Squares of differential operators for a quartic dispersion

(a) On the line, with p = −i d/dx, let H = p⁴ + 3px²p + (1/2)x⁴ + x². Enclose E₀, the infimum of ⟨H⟩.
(b) As in (a), with H = p⁴ + 3px²p + (1/2)x⁴ + 4x².

Bounds are rounded outwards (lower ones down, upper ones up). Gaps and percentages come from the rounded numbers as printed.

(a) H is real, so take ψ real. Products are reduced by parts: ∫fψψ′ = −½∫f′ψ², ∫fψ′ψ″ = −½∫f′ψ′² and ∫fψψ″ = ∫(½f″ψ² − fψ′²).

The squares
  ‖ψ″ − (7/10)x²ψ + (9/10)ψ‖² = ⟨p⁴ + (7/5)px²p − (9/5)p² + (49/100)x⁴ − (63/50)x² − 59/100⟩
  (1/100)‖x²ψ − (1/3)ψ‖² = ⟨(1/100)x⁴ − (1/150)x² + 1/900⟩
  (8/5)‖xψ′‖² = ⟨(8/5)px²p⟩
  (9/5)‖ψ′ + (10/9)xψ‖² = ⟨(9/5)p² + (20/9)x² − 2⟩
  (2/45)‖xψ‖² = ⟨(2/45)x²⟩
add up to ⟨H − 233/90⟩, so E₀ ≥ 233/90 > 2.588.

Mixing xψ′ into the squares does better:
  ‖ψ″ + (5/8)x²ψ + 2xψ′ + (5/4)ψ‖² = ⟨p⁴ + (11/4)px²p − (9/2)p² + (25/64)x⁴ − (35/16)x² + 5/16⟩
  (7/64)‖x²ψ + (8/7)xψ′ − (2/7)ψ‖² = ⟨(1/7)px²p + (7/64)x⁴ − (7/16)x² + 5/112⟩
  (3/28)‖xψ′ + (1/3)ψ‖² = ⟨(3/28)px²p − 1/42⟩
  (9/2)‖ψ′ + (8/9)xψ‖² = ⟨(9/2)p² + (32/9)x² − 4⟩
  (5/72)‖xψ‖² = ⟨(5/72)x²⟩
These add up to ⟨H − 11/3⟩, so E₀ ≥ 11/3 > 3.666.

The state e^(−x²/2) has ⟨p⁴⟩ = 3/4, ⟨px²p⟩ = 3/4, ⟨x⁴⟩ = 3/4 and ⟨x²⟩ = 1/2, so E₀ ≤ 3/4 + 9/4 + 3/8 + 1/2 = 31/8 = 3.875.

So 3.666 ≤ E₀ ≤ 3.875, a gap of 9.0% of the height above the least value of H's Weyl symbol (2.32). Numerically (uncertified) E₀ ≈ 3.8218. On the same scale the lower bounds 2.588 and 3.666 miss it by 53% and 6.7%, and the upper by 2.3%.

(b) The squares
  ‖ψ″ − (11/16)x²ψ + (17/16)ψ‖² = ⟨p⁴ + (11/8)px²p − (17/8)p² + (121/256)x⁴ − (187/128)x² − 63/256⟩
  (7/256)‖x²ψ − (5/7)ψ‖² = ⟨(7/256)x⁴ − (5/128)x² + 25/1792⟩
  (13/8)‖xψ′‖² = ⟨(13/8)px²p⟩
  (17/8)‖ψ′ + (27/17)xψ‖² = ⟨(17/8)p² + (729/136)x² − 27/8⟩
  (19/136)‖xψ‖² = ⟨(19/136)x²⟩
add up to ⟨H − 101/28⟩, so E₀ ≥ 101/28 > 3.607.

Mixing xψ′ into the squares does better:
  ‖ψ″ + (5/8)x²ψ + 2xψ′ + (11/8)ψ‖² = ⟨p⁴ + (11/4)px²p − (19/4)p² + (25/64)x⁴ − (65/32)x² + 25/64⟩
  (7/64)‖x²ψ + (8/7)xψ′ + (1/7)ψ‖² = ⟨(1/7)px²p + (7/64)x⁴ − (11/32)x² − 1/64⟩
  (3/28)‖xψ′ + ψ‖² = ⟨(3/28)px²p⟩
  (19/4)‖ψ′ + (22/19)xψ‖² = ⟨(19/4)p² + (121/19)x² − 11/2⟩
  (1/152)‖xψ‖² = ⟨(1/152)x²⟩
These add up to ⟨H − 41/8⟩, so E₀ ≥ 41/8 = 5.125.

The state e^(−2x²/3) has ⟨p⁴⟩ = 4/3, ⟨px²p⟩ = 3/4, ⟨x⁴⟩ = 27/64 and ⟨x²⟩ = 3/8, so E₀ ≤ 4/3 + 9/4 + 27/128 + 3/2 = 2033/384 < 5.295.

So 5.125 ≤ E₀ ≤ 5.295, a gap of 4.6% of the height above the least value of H's Weyl symbol (3.73). Numerically (uncertified) E₀ ≈ 5.2330. On the same scale the lower bounds 3.607 and 5.125 miss it by 44% and 2.9%, and the upper by 1.7%.